The order of 2 forms of GeHN, by two-sided energy bounds

A. HGeN is linear, in the order H–Ge–N along z. It has Ge–H = 1.53 Å and Ge–N = 1.64 Å. Its state is the lowest ¹A₁ in C₂v, from 8σ² 9σ² 10σ² 4π⁴.
B. HNGe is linear, in the order H–N–Ge along z. It has N–H = 1.01 Å and N–Ge = 1.65 Å. Its state is the lowest ¹A₁ in C₂v, from 8σ² 9σ² 10σ² 4π⁴.

At each geometry Ĥ is the Coulomb Hamiltonian of 10 electrons (30 more are frozen) in 9 orbitals: the highest occupied orbitals of restricted Hartree–Fock in cc-pVTZ, and the virtual combinations that complete the STO-3G space by largest overlap. Its rounded integrals define a finite-basis problem, not the continuum one. Bound the energy differences, in mEh, from k Lanczos steps on each Hartree–Fock (HF) determinant. Bounds are rounded outwards. Widths are taken from the printed bounds; other table entries, intermediate steps and diagnostics use unrounded values.

As exceptions, Ritz differences, bounds on differences and percentages based on them come from bounds that are already rounded. The percentage after “at least” is rounded down.

Count each spectrum from its own HF energy (−2130.287 Eh for A), so that the first Lanczos element is a₁ = 0. Later diagonal elements are a_k, and off-diagonal ones b_k. β is the second level rounded down, proved by an untimed Cholesky factorization of the whole matrix with its lowest state lifted. Percentages are the largest uncertified weights of excitations.
form | HF energy | states | second level | β | largest part of b₁² | b₁ | a₂ | b₂
A | 0 | 1436 | 90% 4π → 5π | 90 | 34% 4π² → 5π² | 435.65 | 1503.66 | 862.16
B | −139.52469 | 1436 | 89% 4π → 5π | 125 | 24% 4π² → 5π² | 396.21 | 1794.45 | 949.25

The lowest Ritz value U is an upper bound, and Temple's U − σ²/(β − U) a lower one. Lehmann's, the best from the same moments, is the lowest level after adding the diagonal element that makes β an eigenvalue. Take k = 2. For B, U = 1794.45/2 − √(1794.45²/4 + 396.21²) ≈ −83.59, with the residual σ = 949.25×83.59/√(396.21² + 83.59²) = 195.95, so Temple gives −83.59 − 195.95²/208.59 ≈ −267.7. Lehmann's extra element is 125 + 949.25²/(1794.45 − 125 + 396.21²/125) = 433.0, which gives −232.9. For A, U = 1503.66/2 − √(1503.66²/4 + 435.65²) ≈ −117.10, with the residual σ = 862.16×117.10/√(435.65² + 117.10²) = 223.80, so Temple gives −117.10 − 223.80²/207.10 ≈ −359.0. Lehmann's extra element is 90 + 862.16²/(1503.66 − 90 + 435.65²/90) = 301.0, which gives −313.1.

To enclose the difference between A and B (uncertified, 97.17), start from that of the HF energies, add a bound on the first one's correlation energy, and subtract the opposite bound on the second's. The correlation energies shown use Lehmann's bound:
k | ms | correlation, B | correlation, A | Ritz difference (no bound) | Temple | Lehmann | width/difference
1 | 5 | [−1255.9, 0] | [−2108.8, 0] | 139.5 | [−1969.3, 1395.5] | [−1969.3, 1395.5] | 35
2 | 10 | [−232.9, −83.5] | [−313.1, −117.0] | 106.0 | [−136.0, 290.3] | [−90.1, 255.5] | 3.6
3 | 14 | [−145.1, −98.2] | [−192.6, −139.3] | 98.42 | [19.0, 172.2] | [45.1, 145.4] | 1.0
4 | 18 | [−122.5, −103.7] | [−165.6, −145.4] | 97.82 | [62.3, 132.6] | [77.6, 116.7] | 0.40
6 | 30 | [−110.5, −107.1] | [−153.4, −149.0] | 97.62 | [88.3, 104.5] | [93.2, 101.1] | 0.081
8 | 40 | [−108.60, −107.97] | [−151.21, −150.22] | 97.27 | [94.74, 98.56] | [96.28, 97.91] | 0.017
10 | 50 | [−108.30, −108.17] | [−150.68, −150.51] | 97.18 | [96.87, 97.49] | [97.01, 97.32] | 0.0032
12 | 60 | [−108.224, −108.201] | [−150.581, −150.551] | 97.17 | [97.117, 97.217] | [97.144, 97.198] | 0.00056

Against the uncertified −108.21 and −150.56, the printed upper bounds at k = 4 are off by 4.51 and 5.16, which cancel to 0.65 in their difference. In the enclosure they add, along with Lehmann's 14.29 and 15.04, to 39 before its own rounding. The first row to prove that A lies above B is k = 3. Correlation within this space lowers the difference by at least 30%.

form | largest weights (uncertified) | correlation, k = 12 | above B | kJ/mol | CCSD(T), kJ/mol
A | 86% RHF and 6.2% 4π² → 5π² | [−150.581, −150.551] | [97.144, 97.198] | [255.05, 255.20] | 272.3
B | 91% RHF and 4.1% 4π² → 5π² | [−108.224, −108.201] | 0 | 0 | 0

No other symmetry of the same spin in this space falls below these bounds. The last column, uncertified, correlates the valence electrons in all of cc-pVTZ. It puts A 6.7% above the middle of its interval, an effect of the small space that the bounds do not cover.